Proving the ground-state spin of a dimer of σ-, π- and δ-bonded ions with 10 electrons as the crystal field varies

The cluster has eight orbitals and 10 electrons, with model parameters in eV:
- ion A: orbitals σ, π, π′ and δ at ε = 0, with π, π′ and δ raised by 0.5; U = 4, J = 0.8
- ion B: orbitals σ, π, π′ and δ at ε = −0.5, with π, π′ and δ raised by 0.5; U = 4, J = 0.8
Each atom has Σ εᵢnᵢ + U Σ nᵢ↑nᵢ↓, plus Kanamori's (U − 5J/2)nᵢnⱼ − 2J Sᵢ·Sⱼ + J(c†ᵢ↑c†ᵢ↓cⱼ↓cⱼ↑ + h.c.) for each pair of its orbitals. The hopping −t Σσ (c†ᵢσ cⱼσ + h.c.) has t = 2 for A(σ)–B(σ); t = 1 for A(π)–B(π) and A(π′)–B(π′); t = 0.25 for A(δ)–B(δ).

Let H(λ) be this Hamiltonian with λ eV added to the levels of A(δ) and B(δ). E(S) is the finite model's lowest energy with 10 electrons and total spin S. Which spin is lowest at each point of 0 ≤ λ ≤ 5?

Lower bounds are rounded down, intervals where the spin is proved are rounded inwards, and those that contain a crossing outwards. Percentages come from the printed intervals.

Values on a grid prove nothing in between, but each E is a minimum of functions linear in λ, and so is concave. It therefore lies above the chord through any two lower bounds, between their points, and below the straight line ⟨H(λ)⟩ of any one trial state, whose slope is that state's occupation of the raised orbitals. The lower bounds below come from verified Cholesky factorizations (the numbers of multiplets are 1176 for S = 0, 1512 for S = 1 and 420 for S = 2; 8.4 s in all), and the lines from the lowest state at each point, rounded upwards.

λ | E(0) ≥ | line above E(0) | E(1) ≥ | line above E(1) | E(2) ≥ | line above E(2) | other spins ≥
0 | 40.1874 | 40.1875 + 3.9742λ | 40.3595 | 40.3596 + 2.9858λ | 40.2198 | 40.2199 + 2.0002λ | 40.2684
0.05 | 40.3861 | 40.1876 + 3.9717λ | 40.5088 | 40.3596 + 2.9851λ | 40.3198 | 40.2199 + 2.0002λ | 40.3684
2 | 44.7314 | 40.7328 + 1.9994λ | 44.4829 | 40.4847 + 1.9992λ | 44.2199 | 40.2199 + 2.0001λ | 44.2684
3 | 46.5485 | 46.0817 + 0.1557λ | 46.3200 | 45.8321 + 0.1627λ | 45.4844 | 42.3647 + 1.04λ | 46.2684
4 | 46.6368 | 46.3819 + 0.0638λ | 46.4015 | 46.1688 + 0.0583λ | 46.5163 | 42.4144 + 1.0255λ | 48.2684
5 | 46.6884 | 46.479 + 0.042λ | 46.4489 | 46.2558 + 0.0387λ | 47.5375 | 42.4492 + 1.0177λ | 50.2684

The lines above E(1) from λ = 4 and 5 meet at λ ≈ 4.4388, at a height of 46.4276. The nearest rival chord, under E(0), is at 46.6594 there and clears both ends too, so S = 1 on that whole interval. Between λ = 0 and 0.05, the chord under E(2) minus the line 40.1875 + 3.9742λ above E(0) goes from 0.0323 to −0.06641, which gives S = 0 from 0 up to 0.0163. Between λ = 0.05 and 0, the chord under E(0) minus the line 40.2199 + 2.0002λ above E(2) goes from 0.06619 to −0.0325, which gives S = 2 from 0.05 down to 0.0165. Between λ = 4 and 3, the chord under E(2) minus the line 46.1688 + 0.0583λ above E(1) goes from 0.1143 to −0.8593, which gives S = 1 from 4 down to 3.8827. The points were chosen one at a time, each near the middle of a long stretch that was still open. Using every interval's chords and the lines from its two ends, they decide this much:

point added | proved | share of the range left open
0 and 5 | S = 0 on (0, 0.01); S = 1 on (4.82, 5) | 96%
2 | S = 0 on (0, 0.01); S = 2 on (0.12, 2.19); S = 1 on (4.62, 5) | 51%
4 | S = 0 on (0, 0.01); S = 2 on (0.12, 2.26); S = 1 on (3.9, 5) | 35%
3 | S = 0 on (0, 0.016); S = 2 on (0.12, 3.878); S = 1 on (3.883, 5) | 2.2%
0.05 | S = 0 on (0, 0.0163); S = 2 on (0.0165, 3.8782); S = 1 on (3.8827, 5) | 0.094%

The singlet and the quintet cross somewhere in 0.0163 ≤ λ ≤ 0.0165. At λ = 0 their lines' slopes are 3.9742 and 2.0002, so raising λ favours the quintet. The quintet and the triplet cross somewhere in 3.8782 ≤ λ ≤ 3.8827. At λ = 4 their lines' slopes are 1.0255 and 0.0583, so raising λ favours the triplet.